Dicke model of 5 + 2 + 5 qubits with a direct dipole coupling

Qubits with Pauli matrices X, Y, Z form groups of N = 5, 2 and 5, and Σₛ sums over group s. They couple to an untruncated mode through q = a + a† and yₛ = ΣₛXᵢ/√Nₛ. In units of a's quantum,
H = a†a + 0.125Σ₁Zᵢ + 0.5Σ₂Zᵢ + 0.75Σ₃Zᵢ + 0.2qy₁ + 0.25qy₂ + 0.3qy₃ − 0.25y₁y₂.
Enclose the ground energy E over all spin sectors, and ⟨q²⟩.

Bounds are rounded outwards (lower ones down, upper ones up), and product states' energies are rounded up. Gaps come from the printed numbers.

With |A|² = A†A, a†a = |a − a†|²/4 + q²/4 − 1/2, so the commuting coordinates x = (q, y₁, y₂, y₃) have the potential xᵀKx/4, with K = [1, 0.4, 0.5, 0.6; 0.4, 0, −0.5, 0; 0.5, −0.5, 0, 0; 0.6, 0, 0, 0]. The qubits' splittings are Δ = 0.25, 1, 1.5. If each group were an oscillator (Holstein–Primakoff), the squared frequencies would be the eigenvalues of diag(1, 0.25, 1, 1.5)(K + diag(0, 0.25, 1, 1.5)), so z⁴ − 4.3125z³ + 4.873125z² − 1.05875z − 0.23765625 = 0 and z ≈ −0.133, 0.524, 1.30, 2.62. A negative root means that ⟨X⟩ = 0 is unstable at large N, so there is no estimate. A product state with ⟨X⟩ = 0.918, 0.806, 0.307, and each mode in its best Gaussian state, gives E ≤ −5.8062. Ritz's method on 1404 permutation-symmetric states about ⟨X⟩ = 0 gives E ≤ −5.8656, a gain of C ≈ 0.0594.

From below, subtract |A|²/4 for one operator A on each mode and each qubit, as if the ground state were a Gaussian in x.
For a: A = (a − a†) + 0.934q + 0.531y₁ + 0.348y₂ + 0.259y₃. Its commutator leaves (0.934 − 1)/2 = −0.033.
For a qubit of group 1: A = −icY + 0.794(X − y₁/√5) + (0.102q + 0.254y₁ − 0.204y₂ − 0.02y₃)/√5. Its own X has the weight 0.794 + (0.254 − 0.794)/5 = 0.686, so c = 0.25/0.686 ≈ 0.36443 makes the commutator supply 0.125Z. In the sum over the group, Σ(X − y/√N)² = N − y² and its cross terms cancel, so the group costs 5(c² + 0.794²)/4 ≤ 0.9541.
For a qubit of group 2: A = −icY + 1.3(X − y₂/√2) + (0.171q − 0.518y₁ + 1.234y₂ − 0.023y₃)/√2. Its own X has the weight 1.3 + (1.234 − 1.3)/2 = 1.267, so c = 1/1.267 ≈ 0.78927, and the cost is 2(c² + 1.3²)/4 ≤ 1.1565.
For a qubit of group 3: A = −icY + 1.263(X − y₃/√5) + (0.294q − 0.117y₁ − 0.053y₂ + 1.235y₃)/√5. Its own X has the weight 1.263 + (1.235 − 1.263)/5 = 1.2574, so c = 1.5/1.2574 ≈ 1.19294, and the cost is 5(c² + 1.263²)/4 ≤ 3.7729.
Let W's rows be the linear forms in x that end each A. What is left of K is
K + diag(0, 0.794², 1.3², 1.263²) − WᵀW = [0.001563, 0.001114, 0.000344, 0.000977; 0.001114, 0.001946, 0.000039, 0.000132; 0.000344, 0.000039, 0.001715, −0.000375; 0.000977, 0.000132, −0.000375, 0.001934].
That is positive semidefinite, with the nonzero pivots 0.0016, 0.0012, 0.0016, 7.5e-4, so E ≥ −0.033 − 0.9541 − 1.1565 − 3.7729 = −5.9165.

With more digits, and with parts of W left out:
restriction | lower bound | gap/C | time
no x in the mode's A (adiabatic) | −6.312 | 7.5 | 20 ms
W diagonal | −7.098 | 21 | 10 ms
no q in the qubits' A | −5.980 | 1.9 | 10 ms
no y in the mode's A | −6.242 | 6.3 | 10 ms
no restriction | −5.9144 | 0.82 | 10 ms

Re-optimized squares give H + 0.05q² ≥ −5.743 and H − 0.05q² ≥ −6.1901. Subtracting E ≤ −5.8656 and dividing shows 2.452 ≤ ⟨q²⟩ ≤ 6.49 in the ground state, where a's vacuum has 1.

With one thing changed, and C taken afresh in each row:
change | product state's ⟨X⟩ | its energy | oscillator estimate | E | gap/C
mode–qubit couplings × 0.25 | 0.349, 0.276, 0.006 | −5.3770 | unstable | [−5.4523, −5.4480] | 0.061
× 0.5 | 0.632, 0.506, 0.044 | −5.4063 | unstable | [−5.5010, −5.4909] | 0.12
× 0.75 | 0.818, 0.679, 0.139 | −5.521 | unstable | [−5.626, −5.597] | 0.38
× 1.5 | 0.982, 0.94, 0.708 | −7.332 | unstable | [−7.438, −7.375] | 1.5
× 2 | 0.994, 0.978, 0.893 | −10.454 | unstable | [−10.540, −10.475] | 3.1
each N × 4 | 0.918, 0.806, 0.307 | −23.224 | unstable | [−23.327, −23.276] | 0.98
each N × 20 | 0.918, 0.806, 0.307 | −116.124 | unstable | [−116.225, −116.176] | 0.94